Borromean windows of AABB and its parts, in Gaussian wells

Particles move in the three-dimensional continuum at zero total momentum, with H = Σkᵢpᵢ² + gΣxᵢⱼ v(rᵢⱼ), p = −i∇ and v(r) = −exp(−r²). Here k = ħ²/2m is 1/10 for A and 1 for B, and x is 0 for AA, 1 for AB and 1.8 for BB. Like particles are bosons. For AAB, ABB and AABB, numbered as written, bound the critical g above which H has negative spectrum. Which can be bound while none of their parts is?

Bounds are rounded outwards (lower ones down, upper ones up), which can only narrow a proved window. The table's ratios come from the printed bounds, and are also rounded outwards.

Counting nodes at zero energy shows that p² + gv first binds at g₀ ∈ [2.684, 2.6841]. So a pair binds at g₀(kᵢ + kⱼ)/x, which is in [2.952, 2.953] for AB and [2.982, 2.983] for BB.
If the kinetic energy T is at least Σaᵢⱼpᵢⱼ², with each pᵢⱼ conjugate to rᵢⱼ, then H ≥ 0 for g ≤ g₀ min(a/x). The naive shares (kᵢ + kⱼ)/(number of bodies − 1) drop each pair's overall motion, and Hall and Post's (kᵢ + kⱼ)(mᵢ + mⱼ)/Σm do not. Better still, take a simplex with squared edges Dᵢⱼ, put (Dⱼₗ − Dᵢₗ)/2Dᵢⱼ of each spectator's pₗ into pᵢⱼ, match T whenever pᵢ = −pⱼ and the rest vanish, and tune D until a is nearly proportional to x. Shares and their equations are exact rationals, used unrounded, and decimals of a/x are rounded down. In the other direction, a trial state has negative energy above g = ⟨T⟩/⟨−Σxv⟩.

AAB. For AB, the naive a/x = 11/20 gives 1.476, and Hall and Post's 0.5761 gives 1.546. Edges D₁₂ = 10 and D₁₃ = 14 give p₁₂ = (p₁ − p₂)/2 and p₁₃ = (p₁ − p₃)/2 + (1/7)p₂. Matching needs
a₁₂ + (25/98) a₁₃ = 0.2
(1/4) a₁₂ + 1.4133 a₁₃ ≈ 1.1
so T ≈ 0.001512 p₁₂² + 0.7781 (p₁₃² + p₂₃²). Now a/x ≥ 0.7780, and nothing binds up to 2.088. A Gaussian with ⟨r²⟩ ≈ (2.15, 3.00) has ⟨T⟩ ≤ 1.169 and ⟨Σxv⟩ ≤ −0.3848, so its energy is negative from g = 3.038.

ABB. For AB and BB, the naive a/x = (11/20, 5/9) gives 1.476, and Hall and Post's (1.008, 5/27) gives only 0.497. Edges D₁₂ = 17 and D₂₃ = 24 give p₁₂ = (p₁ − p₂)/2 + (7/34)p₃ and p₂₃ = (p₂ − p₃)/2. Matching needs
(314/289) a₁₂ + (1/4) a₂₃ = 11/10
(288/289) a₁₂ + a₂₃ = 2
so T = (867/1210) (p₁₂² + p₁₃²) + (778/605) p₂₃². Now a/x ≥ (0.7165, 0.7144), and nothing binds up to 1.917. A Gaussian with ⟨r²⟩ ≈ (2.67, 3.62) has ⟨T⟩ ≤ 2.010 and ⟨Σxv⟩ ≤ −0.7173, so its energy is negative from g = 2.803.

AABB. For AB and BB, the naive a/x = (11/30, 10/27) gives 0.984, and Hall and Post's (11/20, 0.1010) gives only 0.271. Edges D₁₂ = 32, D₁₃ = 53 and D₃₄ = 73 give p₁₂ = (p₁ − p₂)/2, p₁₃ = (p₁ − p₃)/2 + (21/106)p₂ + (10/53)p₄ and p₃₄ = (p₃ − p₄)/2. Matching needs
a₁₂ + 0.3645 a₁₃ ≈ 0.2
(1/4) a₁₂ + 1.5844 a₁₃ + (1/4) a₃₄ ≈ 1.1
1.8971 a₁₃ + a₃₄ ≈ 2
so T ≈ 0.003232 p₁₂² + 0.5398 (p₁₃² + p₁₄² + p₂₃² + p₂₄²) + 0.9760 p₃₄². Now a/x ≥ (0.5397, 0.5422), and nothing binds up to 1.448. A Gaussian with ⟨r²⟩ ≈ (1.72, 2.79, 3.76) has ⟨T⟩ ≤ 2.328 and ⟨Σxv⟩ ≤ −1.099, so its energy is negative from g = 2.119.

Sums of correlated Gaussians (their number and time in brackets) give upper bounds. The last column is the critical g relative to the g at which one of the cluster's pairs first binds, so it is at most 1.
cluster | critical g ≥ | ≤, small basis | ≤, large basis | ratio
AAB | 2.088 | 2.471 (8, 0.1 s) | 2.467 (32, 0.7 s) | [0.707, 0.836]
ABB | 1.917 | 2.305 (8, 0.09 s) | 2.296 (32, 0.6 s) | [0.649, 0.778]
AABB | 1.448 | 1.831 (10, 0.3 s) | 1.828 (48, 5.5 s) | [0.490, 0.620]
AAB is bound with no bound part for 2.467 < g ≤ 2.952. ABB is bound with no bound part for 2.296 < g ≤ 2.952. AABB is bound with no bound part for 1.828 < g ≤ 1.917.